Lower bounds from smaller clusters, for an exciton on a neutral double donor with hole mass 1 and electron mass 2 in a plane

Five point charges move in a continuous plane, with H = Σ pᵢ²/2mᵢ + Σᵢ<ⱼ qᵢqⱼ/rᵢⱼ and ħ = 1. Particles 1 to 5 have charges +2, −1, −1, −1, +1 and masses ∞, 2, 2, 2, 1. E is the bottom of the spectrum. No exclusion principle is imposed, as if identical particles were bosons or all had different internal states. Labels such as 12 name groups of particles. Bound E by splitting H.

Bounds are rounded outwards (lower ones down, upper ones up). Gaps, and percentages of them, come from the printed numbers.

If H is split into pieces, E is at least the sum of their ground energies. An attraction −g/r with kinetic energy νk²/2, where the momentum k is conjugate to the separation, has the ground energy −2g²/ν. An isolated pair has ν = 1/mᵢ + 1/mⱼ:
attracting pairs | g | ν | energy alone
12, 13, 14 | 2 | 0.5 | −16
25, 35, 45 | 1 | 1.5 | −4/3

Drop the repulsions (15, 23, 24, 34) and divide each particle's kinetic energy equally among its attractions. Rounded down, the pairs get ν₁₂ = ν₁₃ = ν₁₄ = 0.25; ν₂₅ = ν₃₅ = ν₄₅ = 7/12, so E ≥ −2[3 × 4/0.25 + 3 × 1/(7/12)] ≥ −106.286. Better, particle 2 gives all to 12; 3 gives all to 13; 4 gives all to 14; 5 gives 1/3 to 25, 1/3 to 35 and 1/3 to 45. Then ν₁₂ = ν₁₃ = ν₁₄ = 0.5; ν₂₅ = ν₃₅ = ν₄₅ = 1/3, and E ≥ −2[3 × 4/0.5 + 3 × 1/(1/3)] = −66.000.

Any combination Σcₙpₙ with cⱼ − cᵢ = 1 (and c₁ = 0) is conjugate to the separation of i and j. A semidefinite program picks
k₁₂ = p₂ + 0.005p₃ + 0.005p₄ + 0.122p₅, ν₁₂ = 0.479
k₁₃ = 0.005p₂ + p₃ + 0.005p₄ + 0.122p₅, ν₁₃ = 0.479
k₁₄ = 0.005p₂ + 0.005p₃ + p₄ + 0.122p₅, ν₁₄ = 0.479
k₂₅ = −0.197p₂ + 0.026p₃ + 0.026p₄ + 0.803p₅, ν₂₅ = 0.505
k₃₅ = 0.026p₂ − 0.197p₃ + 0.026p₄ + 0.803p₅, ν₃₅ = 0.505
k₄₅ = 0.026p₂ + 0.026p₃ − 0.197p₄ + 0.803p₅, ν₄₅ = 0.505
To three decimals, Σνk² is 0.499p₂² + 0.499p₃² + 0.499p₄² + 0.998p₅², and twice the kinetic energy is 0.5p₂² + 0.5p₃² + 0.5p₄² + p₅². Unrounded, the latter minus the former is positive semidefinite. So E ≥ −2[3 × 4/0.479 + 3 × 1/0.505] ≥ −61.986.

A triple can also keep part of a repulsion. Each takes a positive part of the kinetic form, which fixes its three ν (rounded here, with their shares of the isolated values; the rest of each is spent in triples that lack that pair). Its energy is at least inf (hφ)/φ for its Hamiltonian h and any φ > 0 (Barta). Here log φ is a polynomial of 255 terms in compactified distances, and Bernstein expansions verify the infimum. With optimized shares:
123 (and likewise 124, 134): potential −0.83/r₁₂ − 0.83/r₁₃ + 1/r₂₃, with ν₁₂ = 0.1951 (39%), ν₁₃ = 0.1951 (39%), ν₂₃ = 0.3507 (35%). Its pair 12 alone would have −7.062, and the triple is above −7.2285.
125 (and likewise 135, 145): potential −0.34/r₁₂ − 1/r₂₅ + (2/3)/r₁₅, with ν₁₂ = 0.1085 (22%), ν₂₅ = 0.6853 (46%), ν₁₅ = 0.3051 (31%). Its pair 25 alone would have −2.918, and the triple is above −2.9796.
No attraction goes to 235, 245 or 345. So E ≥ −3 × 7.2285 − 3 × 2.9796 ≥ −30.625.

From above, 300 correlated Gaussians give E ≤ −27.432, in ball arithmetic. Relative to that energy:
pieces | E ≥ | gap | seconds
pairs, equal shares | −106.286 | 287% | –
pairs, tuned shares | −66.000 | 141% | –
pairs, mixed momenta | −61.986 | 126% | 0.03
triples | −30.625 | 12% | 88
Thus −30.625 ≤ E ≤ −27.432, from the row for triples. Triples close 91% of the gap that pairs leave.

The rest is uncertified. The triples' own trial energies add up to −30.129, so up to about 16% of their gap comes from bounding them, and the rest from the splitting. With the repulsions dropped, the best triples would give about −60.4. In the Gaussian state the repulsion is 4.84 (15) and 16.3 (23, 24, 34), or 61% of the pairs' gap of 34.554. Each triple's mean in that state exceeds its bound. The last column is the loss, relative to |E|, of the best splitting without that triple and its copies.
triple | mean | excess, over all copies | loss without it
123 (×3) | −6.6098 | 1.8561 | 67%
125 (×3) | −2.5343 | 1.3359 | 29%

The relaxations' optimal ⟨1/r⟩, beside the Gaussian state's:
pairs | coupling | pairs' optimum | triples' optimum | Gaussians
12, 13, 14 | −2 | 16.7 | 11 | 11.4
15 | +2 | dropped | 2.5 | 2.42
23, 24, 34 | +1 | dropped | 3.5 | 5.43
25, 35, 45 | −1 | 7.92 | 3.9 | 2.60